Stark shift of tribromoethylene at 10 kV/cm

Treat tribromoethylene (SMILES BrC=C(Br)Br) as a rigid rotor with principal axes a, b and c, ignoring nuclear spin. Its calculated dipole (B3LYP/def2-SVPD) is 0.64 D along the b axis. With no angular momentum about the field, a state is a function of the field's direction n = (x, y, z) in the frame (a, b, c). In GHz, with its rounded rotational constants, a coupling of 0.5034 per D·kV/cm and L = −i n×∇ on the unit sphere,

H = 1.55 L_x² + 0.589 L_y² + 0.427 L_z² − 3.22y.

Bound its lowest eigenvalue E, and how well 10 kV/cm orients the dipole. All claims are about this model, not about experiment.

Bounds, including derived ones and any figure marked "at least", are rounded outwards (lower ones down, upper ones up). Gaps and percentages come from the printed bounds.

The field term alone gives E ≥ −3.22. To use the kinetic energy, take Barta's bound E ≥ min Hψ/ψ with ψ = exp(k·n). The linear part of this local energy is (1.977k_y − 3.22)y, when k_x = k_z = 0, and the rest is −1.55(n×k)_x² − 0.589(n×k)_y² − 0.427(n×k)_z². Cancelling the linear part, with k ≈ (0, 1.63, 0), proves E ≥ −4.12, worse than before. The better choice k = (0, 0.85, 0) has

Hψ/ψ ≈ −1.5396y − 0.3085x² − 1.1199z².

Add 1.12(x² + y² + z² − 1), which is zero, and complete the squares:

0.8115x² + 1.12(y − 0.6873)² + 0.000125z² − 1.6491.

Done in exact fractions, this gives E ≥ −1.650.

From above, k = (0, 1.2, 0) has |⟨n⟩| = coth 2|k| − 1/(2|k|) = 0.599929, with |k| = 1.20000, and energy (0.599929/1.20000)(0.9885·1.2² − 3.22·1.2). Hence E ≤ −1.220.

For a convergent ladder, keep the spherical harmonics up to J, and within the rest replace the field term by its minimum, −3.22. That lowers H and leaves only shell J + 1 coupled; higher shells lie above 0.427(J + 2)(J + 3) − 3.22. At J = 0 the coupled levels solve E = −3.22²/[3(−1.243 − E)], the rest of shell 1 lies at −2.204 and −1.081, and the bound is the least of all these.

J | lower | Ritz (upper) | gap/|E| | time
0 | −2.6 | 0 | 209% | 5 ms
1 | −1.45 | −1.11 | 27% | 5 ms
2 | −1.250 | −1.238 | 0.96% | 6 ms
3 | −1.24521 | −1.24500 | 0.017% | 6 ms
4 | −1.2451536 | −1.2451515 | 0.00017% | 7 ms
5 | −1.2451532 | −1.2451531 | 8.0×10⁻⁶% | 10 ms

So the exponentials miss E by 33% from below and 2.0% from above, and the ladder passes them at J = 1 and J = 2. Second-order perturbation theory, −(3.22²/1.977)/3 = −1.748, is too low by at least 0.50. Harmonic libration about the field, with quanta 1.658 and 3.159, gives half their sum less 3.22, or −0.812, too high by at least 0.43.

E is concave in the field, and its slope against the relative field is −3.22⟨cos⟩, for the angle between dipole and field. At 9.9 and 10.1 kV/cm it is at least −1.225605 and −1.264772, against at most −1.245153 midway. So (−1.225605 + 1.245153)/0.01 ≤ 3.22⟨cos⟩ ≤ (−1.245153 + 1.264772)/0.01, and for tribromoethylene ⟨cos⟩ lies in [0.6070, 0.6093]. The next eigenvalue of this H, 1.016 above E without a field, lies in [0.3570027, 0.3570031] by the last row's matrices, which is 1.60215 to 1.60216 above it.

Gaps and ratios use the printed bounds unless stated. Intermediate decimals and uncertified values are each rounded from full precision, but the libration estimate uses the printed ones. The comparisons with E use the table's best bounds, which are tighter than the worked exponentials'.